Lowest energy at 8 flux quanta per cell in a square lattice with plane group p4mm

A spinless charge in the infinite plane has H = (−i∇ − A)² + V, with

V = 0.3 C₁ + 0.5 C₂ + 0.3 C₃
C₁ = cos x + cos y
C₂ = cos x cos y
C₃ = cos 2x cos 2y

Lengths are in units of a/2π and energies of (2πħ/a)²/2m, for a square of side a. Reciprocal vectors G = (h, j) have integer entries, and |G|² = h² + j². The field B = curl A is uniform, and B times the cell's area is 2π × 8. Bound the bottom E₀ of the spectrum.

Bounds are rounded outwards (lower ones down, upper ones up) unless marked ≈, and the factors exp(−X/2) and √(1 − exp(−X)) below are rounded up. Percentages come from the printed numbers.

The cell's area is 4π², so B ≈ 1.2732395, and without V the Landau levels are (2n + 1)B. Term by term V ≥ −(0.3×2 + 0.5×1 + 0.3×1) = −1.4, and subdividing the cell proves V ≥ v = −0.617. Hence E₀ ≥ B + v ≥ 0.656. By the diamagnetic inequality, E₀ is also at least its value with no field, which plane waves put above −0.088. To mix the two, let K = (−i∇ − A)² ≥ B and write H = 0.9K + (0.1K + V). The bracket is at least the bottom of −0.1∇² + V, which plane waves put above −0.257. So E₀ ≥ 0.9B − 0.257 ≥ 0.888, better than either.

Let P project on the lowest Landau level. It turns a wave exp(iG·r) into exp(−X/2) times a unitary, with X = |G|²/2B. These are the waves of V and V²:

wave | G² | sum of coefficients' sizes ≤ | X | exp(−X/2) ≤
C₁ | 1 | 2 | 0.3927 | 0.822
C₂ | 2 | 1 | 0.785 | 0.676
C₃ | 8 | 1 | 3.142 | 0.208
C₄ = cos 2x + cos 2y | 4 | 2 | 1.571 | 0.456
C₅ = cos 2x cos y + cos x cos 2y | 5 | 2 | 1.963 | 0.375
C₆ = cos 3x cos y + cos x cos 3y | 10 | 2 | 3.93 | 0.141
C₇ = cos 3x cos 2y + cos 2x cos 3y | 13 | 2 | 5.11 | 0.078
C₈ = cos 4x + cos 4y | 16 | 2 | 6.28 | 0.044
C₉ = cos 3x cos 3y | 18 | 1 | 7.07 | 0.030
C₁₀ = cos 4x cos 4y | 32 | 1 | 12.6 | 0.002

So ‖PVP‖ ≤ 0.6×0.822 + 0.5×0.676 + 0.3×0.208 = 0.8936. Each wave leaks out of the level with amplitude √(1 − exp(−X)), so the squared coupling to higher levels is at most (0.6×0.57 + 0.5×0.738 + 0.3×0.979)² ≤ 1.010. It's also at most ‖PV²P‖, and
V² = 0.175 + 0.15 C₁ + 0.255 C₂ + 0.0625 C₃ + 0.1075 C₄ + 0.24 C₅ + 0.075 C₆ + 0.09 C₇ + 0.0225 C₈ + 0.075 C₉ + 0.0225 C₁₀
makes that at most 0.175 + 0.3×0.822 + 0.255×0.676 + 0.0625×0.208 + 0.215×0.456 + 0.48×0.375 + 0.15×0.141 + 0.18×0.078 + 0.045×0.044 + 0.075×0.03 + 0.0225×0.002 ≤ 0.925. The two blocks of H are at least B − 0.8936 ≥ 0.3796 and 3B + v ≥ 3.2027. The 2×2 matrix with that diagonal and squared coupling 0.925 gives E₀ ≥ 0.083, which is no improvement. From above, the level's Gaussian state damps each wave by exp(−X). Centred at (1/3, 1)π, where C₁ ≈ −0.50, C₂ ≈ −0.50 and C₃ ≈ −0.50, it gives E₀ ≤ 1.052.

The unitaries for (1, 0) and (0, 1) commute up to exp(±2πi × 1/8), so they reduce to 8×8 clock and shift matrices, times phases exp(iθ₁) and exp(iθ₂). Now let P keep N levels. At each θ, Ritz's method gives an upper bound. Any E < (2N + 1)B + v is a lower one if no eigenvalue falls below it on subtracting [PV²P − (PVP)²]/[(2N + 1)B + v − E] (Schur). The best state's energy is stationary in θ, so a grid of half-spacing δ misses it by at most ½Σ|V(G)|(|h| + |j|)²δ² ≈ 3.70δ², an allowance that the lower bounds include.

N | (2N + 1)B + v | E₀ ≥ | E₀ ≤ | width/(B − E₀) | allowance for θ | time
1 | 3.20 | 0.961 | 0.976 | 5.0% | 0.00020 | 0.3 s
2 | 5.75 | 0.9691 | 0.9752 | 2.0% | 2.2×10⁻⁵ | 0.5 s
4 | 10.84 | 0.97116 | 0.97187 | 0.24% | 2.2×10⁻⁵ | 0.8 s
8 | 21.03 | 0.971304 | 0.971344 | 0.013% | 2.2×10⁻⁵ | 2.7 s
14 | 36.31 | 0.971306 | 0.971329 | 0.0076% | 2.2×10⁻⁵ | 6.4 s

So 0.971306 ≤ E₀ ≤ 0.971329, and the lattice lowers the energy by between 0.301910 and 0.301934. The lowest level's upper bound alone finds 98% of the proved 0.301910. At other fields:

flux quanta | B | E₀ | B − E₀
0 | 0 | [−0.088, −0.087] | [0.087, 0.088]
4 | 0.6366 | [0.399, 0.401] | [0.235, 0.238]
8 | 1.2732395 | [0.971306, 0.971329] | [0.301910, 0.301934]
16 | 2.5465 | [2.192, 2.193] | [0.353, 0.355]